He₂³⁺ at a bond length of 3, lowest πu state: from a local energy fitted at a few configurations to a proof

An electron moves around two fixed nuclei on the z axis: A, of charge 2, at z = −1.5, and B, of charge 2, at z = 1.5. Its distances are a from A and b from B. E is the lowest level with angular momentum 1 about the z axis. In atomic units, without the constant Coulomb energy between A and B,
  H = −∇²/2 + V, with V = −2/a − 2/b.
A large variational calculation gives E ≈ −1.187966 (computed), and the continuum for this symmetry starts at 0. The task is to prove a lower bound without a basis set.

The configurations are |a − b| ≤ 3 ≤ a + b. Let c = (a² + b² − 9)/(2ab), the cosine of the angle between the directions to A and B. The lowest state is unique and has no nodes beyond those that its symmetry forces, so it is χ times a function of a and b that is symmetric in a and b, where χ = x + iy. As ∇²χ = 0, ∇²(χf) = χΔf, where Δf = ∇²f + 2∇χ·∇f/χ. Then
  |∇a|² = 1, |∇b|² = 1, ∇a·∇b = c, Δa = 4/a, Δb = 4/b.

The local energy of φ = χ exp(−S) is
  W = Hφ/φ = V + ΔS/2 − |∇S|²/2.
For any state ψ of this form, integration by parts gives ⟨ψ|H − W|ψ⟩ = ∫|∇ψ − ψ∇φ/φ|²/2 ≥ 0, so E ≥ inf W (Barta's inequality). Here S must be finite inside the region. It may have cusps, but no kink across a surface, which would add a delta function to W. It is easy to choose the coefficients that maximize the lowest W on a sample of configurations, but that proves nothing, since the optimum tends to push W down wherever it is not sampled. So minimize W numerically to find a counterexample, a simple configuration where W is lower, add it to the sample, and optimize again. The coefficients are rounded one at a time, optimizing the rest again. Rounding can lower W a little. The final bound is a round number just below inf W, and its gap to E comes from the printed numbers. Where W can diverge, the constraint is that its leading coefficient is not negative. Limits are for ε → 0⁺.

Take S = α(a + b) + β(a − b)² + γ ln(50 + a² + b²) + δ(a − b)⁴, for which
  ∂S/∂a = α + 2β(a − b) + 4δ(a − b)³ + 2γa/(50 + a² + b²),
  ∂S/∂b = α − 2β(a − b) − 4δ(a − b)³ + 2γb/(50 + a² + b²),
  ΔS = 4α/a + 8β(a − b)/a + 16δ(a − b)³/a + 4α/b − 8β(a − b)/b − 16δ(a − b)³/b + 4β + 24δ(a − b)² − 4βc − 24δc(a − b)² + 20γ/(50 + a² + b²) − 4γa²/(50 + a² + b²)² − 4γb²/(50 + a² + b²)² − 8γabc/(50 + a² + b²)².
The last three terms of S were picked by scanning about 17 simple ones, with constants sized from the variational wave function. That scan already optimized S over all configurations, and proved E ≥ −1.1915 with
  S = 0.6013(a + b) − 0.077(a − b)² + 1.1 ln(50 + a² + b²) + 0.00057(a − b)⁴.
Here the coefficients are found again from a sample, and the known optimum's gap to E sets how finely to round, and when to stop.

Begin with a sample of typical configurations, drawn at random from the variational wave function and moved to the nearest points of a coarse grid:
  a = 3.75, b = 1.25 (on the side of B): W ≈ −2.1333 + 2.1333α − 4.7467β + 0.14205γ − 44.667δ − (1.3064α + 0.099535γ)² − (2.708β + 0.020632γ + 33.85δ)²
  a = 3.75, b = 3.25 (on the side of B): W ≈ −1.1487 + 1.1487α + 0.6359β + 0.11955γ + 1.0359δ − (1.281α + 0.12016γ)² − (0.59914β + 0.0040144γ + 0.29957δ)²
  a = 3, b = 1 (on the side of B): W ≈ −2.667 + 2.667α − 3.667β + 0.1606γ − 2.667δ − (1.08α + 0.07201γ)² − (3.651β + 0.03043γ + 29.21δ)²
  a = 3.5, b = 1.5 (on the side of B): W ≈ −1.9048 + 1.9048α − 2.0952β + 0.14542γ − 1.5238δ − (1.2344α + 0.095692γ)² − (2.7603β + 0.021397γ + 22.082δ)²
  a = 2.5, b = 1.5 (on the side of B): W ≈ −2.1333 + 2.1333α + 1.0667β + 0.16626γ + 10.667δ − (0.96609α + 0.066058γ)² − (2.0656β + 0.017655γ + 4.1312δ)²

Round 1. The best coefficients for the sample are about δ = 0.0013, γ = 1.75, β = −0.0838 and α = 0.542, and the lowest W in it is then −1.1890.
A counterexample is a = 3 + ε, b = ε (at B), where
  εW → 2α − 12β − 216δ − 2.
With these coefficients that is −0.19, so W → −∞. Add it to the sample.

Round 2. The best coefficients for the sample are about δ = 0.00062, γ = 0.99, β = −0.0762 and α = 0.6098, and the lowest W in it is then −1.1898.
A counterexample is a = 3.03, b = 0.03 (on the axis, on the side of B), where
  W ≈ −67.32673 + 67.32673α − 396.0396β + 0.163624γ − 7128.713δ − (1.414214α + 0.07312203γ)².
With these coefficients that is −1.2243. Add it to the sample.

Round 3. The best coefficients for the sample are about δ = 0.00061, γ = 0.99, β = −0.0761 and α = 0.6099, and the lowest W in it is then −1.1898.
A counterexample is a = 3.1, b = 0.1 (on the axis, on the side of B), where
  W ≈ −20.6452 + 20.6452α − 116.129β + 0.161967γ − 2090.32δ − (1.41421α + 0.0759055γ)².
With these coefficients that is −1.2102. Add it to the sample.

Round 4. The best coefficients for the sample are about δ = 0.0006, γ = 0.99, β = −0.0761 and α = 0.61, and the lowest W in it is then −1.1899.
A counterexample is a = 3.3, b = 0.3 (on the axis, on the side of B), where
  W ≈ −7.27273 + 7.27273α − 36.3636β + 0.157018γ − 654.545δ − (1.41421α + 0.0834892γ)².
With these coefficients that is −1.2000. Add it to the sample.

Round 5. The best coefficients for the sample are about δ = 0.00059, γ = 0.99, β = −0.0762 and α = 0.61, and the lowest W in it is then −1.1899.
A counterexample is a = 3, b = 2 (on the side of B), where
  W ≈ −1.6667 + 1.6667α + 0.66667β + 0.15016γ + 6.6667δ − (1.1547α + 0.091643γ)² − (1.633β + 0.01296γ + 3.266δ)².
With these coefficients that is −1.1924. Add it to the sample.

Round 6. The best coefficients for the sample are about δ = 0.00057, γ = 1.14, β = −0.0775 and α = 0.5974, and the lowest W in it is then −1.1907.
A counterexample is a = 2.7, b = 1.1 (on the side of B), where
  W ≈ −2.5589 + 2.5589α − 1.2795β + 0.16626γ + 15.653δ − (0.95699α + 0.062163γ)² − (3.332β + 0.028478γ + 17.06δ)².
With these coefficients that is −1.1922. Add it to the sample.

Round 7. The best coefficients for the sample are about δ = 0.00056, γ = 1.1, β = −0.07672 and α = 0.6014, and the lowest W in it is then −1.1910.
A counterexample is a = 3.23, b = 0.23 (on the axis, on the side of B), where
  W ≈ −9.31485 + 9.31485α − 48.4587β + 0.158784γ − 872.257δ − (1.41421α + 0.080898γ)².
With these coefficients that is −1.1916. Add it to the sample.

Round 8. The best coefficients for the sample are about δ = 0.00056, γ = 1.1, β = −0.0768 and α = 0.60136, and the lowest W in it is then −1.1910.
A counterexample is a = 2.9, b = 1.3 (on the side of B), where
  W ≈ −2.2281 + 2.2281α − 1.008β + 0.16019γ + 12.331δ − (1.0705α + 0.074808γ)² − (2.9574β + 0.024604γ + 15.142δ)².
With these coefficients that is −1.1915. Add it to the sample.

Round 9. The best coefficients for the sample are about δ = 0.0006, γ = 1.12, β = −0.07775 and α = 0.5992, and the lowest W in it is then −1.1911.
No configuration is much lower now. With S = 0.5992(a + b) − 0.07775(a − b)² + 1.12 ln(50 + a² + b²) + 0.0006(a − b)⁴, the inequality W ≥ −1.1916, with its denominators cleared, was verified rigorously for all configurations by Bernstein subdivision. That proves E ≥ −1.1916, which leaves a gap of 0.0036 to the computed E. This bound is worse than the −1.1915 that the scan had already proved. Without rounding, the lowest W in the sample could reach −1.1911 (computed). So no coefficients can give more than about that, and the rest of the gap needs more terms.